Is there a gap in a chain of 3 species with biased exchange?

Each site of an infinite chain has the states |0⟩, |1⟩, |2⟩, and H = Σhᵢ, where hᵢ acts on 2 consecutive sites as P₁ + P₂ + P₃ + (1/4)P₄, with orthogonal projectors on
P₁: |01⟩ − 2|10⟩
P₂: |02⟩ − 3|20⟩
P₃: 3|12⟩ − |21⟩
P₄: the span of |11⟩, |22⟩
Bound Δ, the infimum of the positive spectrum over all finite defects and domain walls between zero-energy states.

All bounds are rounded outwards (lower ones down, upper ones up). The percentage width comes from the printed bounds, as does the percentage after “at least”, which is rounded down.

The moves conserve the counts N(1) and N(2). Up to period 3, the repeating pattern on which no term acts is 0.

Upper bounds. H maps a finite defect in such patterns only to other shapes and positions of it, and any positive level among these is at least Δ (z is the Bloch phase per step, tried at ±1). A search of hundreds of defects for low levels gave these examples:
- …000 2 000… only hops, in steps of 1. On it 10H = 10 − 3z − 3z⁻¹. At z = 1 this is 2/5.
- …000 1 000… only hops, in steps of 1. On it 5H = 5 − 2z − 2z⁻¹. At z = 1 this is 1/5.

On 3 sites, h₁+h₂ splits the strings on which it acts into connected classes:
001 010 100: [[1,−2,0], [−2,5,−2], [0,−2,4]]/5, eigenvalues 0, 3/5, 7/5
002 020 200: [[1,−3,0], [−3,10,−3], [0,−3,9]]/10, eigenvalues 0, 7/10, 13/10
011 101 110: [[9,−8,0], [−8,20,−8], [0,−8,21]]/20, characteristic polynomial 400x³ − 1000x² + 661x − 93, eigenvalues 0.192, 0.804, 1.50
012 021 102 120 201 210: [[11,−3,−4,0,0,0], [−3,2,0,0,−3,0], [−4,0,9,−3,0,0], [0,0,−3,18,0,−3], [0,−3,0,0,11,−4], [0,0,0,−3,−4,9]]/10, characteristic polynomial x(x − 2)(100x² − 200x + 83)², eigenvalues 0, (10 − √17)/10 (×2), (10 + √17)/10 (×2), 2
022 202 220 (and 2 more with this spectrum): [[7,−6,0], [−6,20,−6], [0,−6,23]]/20, characteristic polynomial 400x³ − 1000x² + 689x − 107, eigenvalues 0.219, 0.863, 1.42
111 (and 1 more with this spectrum): 1/2

A short certificate, checked exactly, is M = {h₁,h₂} + ΣᵢΣ_P aᵢ(P) g(P) Pᵢ ≥ 0, where h = Σg(P) P:
projector | g | a₁, a₂ | g − Σa
P₁ | 1 | 0.6, 0.28 | 0.12
P₂ | 1 | 0.7, 0.18 | 0.12
P₃ | 1 | 0.4, 0.48 | 0.12
P₄ | 1/4 | 0.05, 0.08 | 0.12
The anticommutators have total weight 1 at distance 1, as in H², and farther terms commute and have products ≥ 0. So the translates of M add up to at most H² − 0.12H, and Δ ≥ 0.12.

Lower bounds. Let εₘ be the least nonzero level of m consecutive terms with open ends. Terms more than 1 apart commute, so their products are ≥ 0, and ‖h‖ ≤ 1. Squaring the block and adding its translates, as Knabe did, then gives Δ ≥ (mεₘ − 1)/(m − 1), which no length below makes positive. Gosset and Mozgunov's weights j(m + 1 − j) on the terms give (28/27)(ε₆ − 3/28) at m = 6. More flexibly, a semidefinite program makes Σᵢⱼhᵢhⱼ/(m − |i − j|) − γΣhᵢ/m + Y⊗1 − 1⊗Y ≥ 0 on the block, where Y acts on the excited states of m − 1 terms, within each class of strings that they connect. Over all translates Y cancels and only distant products are missing, so H² ≥ γH and Δ ≥ γ.
m | largest matrix | εₘ ≥ | in the class of | Gosset–Mozgunov | unknowns in Y | γ | seconds
2 | 6 | 0.1923 | 011 | none | 5 | 0.179 | 0.05
3 | 12 | 0.1733 | 0011 | none | 47 | 0.199999 | 0.09
4 | 30 | 0.1657 | 00011 | none | – | not run | 0.03
5 | 90 | 0.1623 | 000011 | 0.0212 | – | not run | 0.06
6 | 210 | 0.1607 | 0000011 | 0.0555 | – | not run | 0.2

What mattered at m = 3. Each version of that inequality is limited by a worst block state (uncertified), whose products at distance 0, 1, … add up to about the best γ, in units of its energy. With Y = 0 it has 11, 32, 57% of its energy on successive terms, whereas Y forces equal shares.
version | % of its energy in the leading parts of h | products by distance | γ
Y = 0 | P₄: 70, P₁: 30 | 0.4767, −0.4148, 0.0002 | 0.0620
no products beyond distance 1 | P₁: 100 | 1.000, −0.800 | 0.199999
full | P₁: 100 | 1.000, −0.800, ≈0 | 0.199999

So 0.199999 ≤ Δ ≤ 1/5, a width of under 0.001% of the upper bound. The level ε₆ ≤ 0.1608, with <1, 1, 3, 8, 20, 68% of its energy on successive terms, lies at least 19% below Δ: the ends put it inside the bulk gap.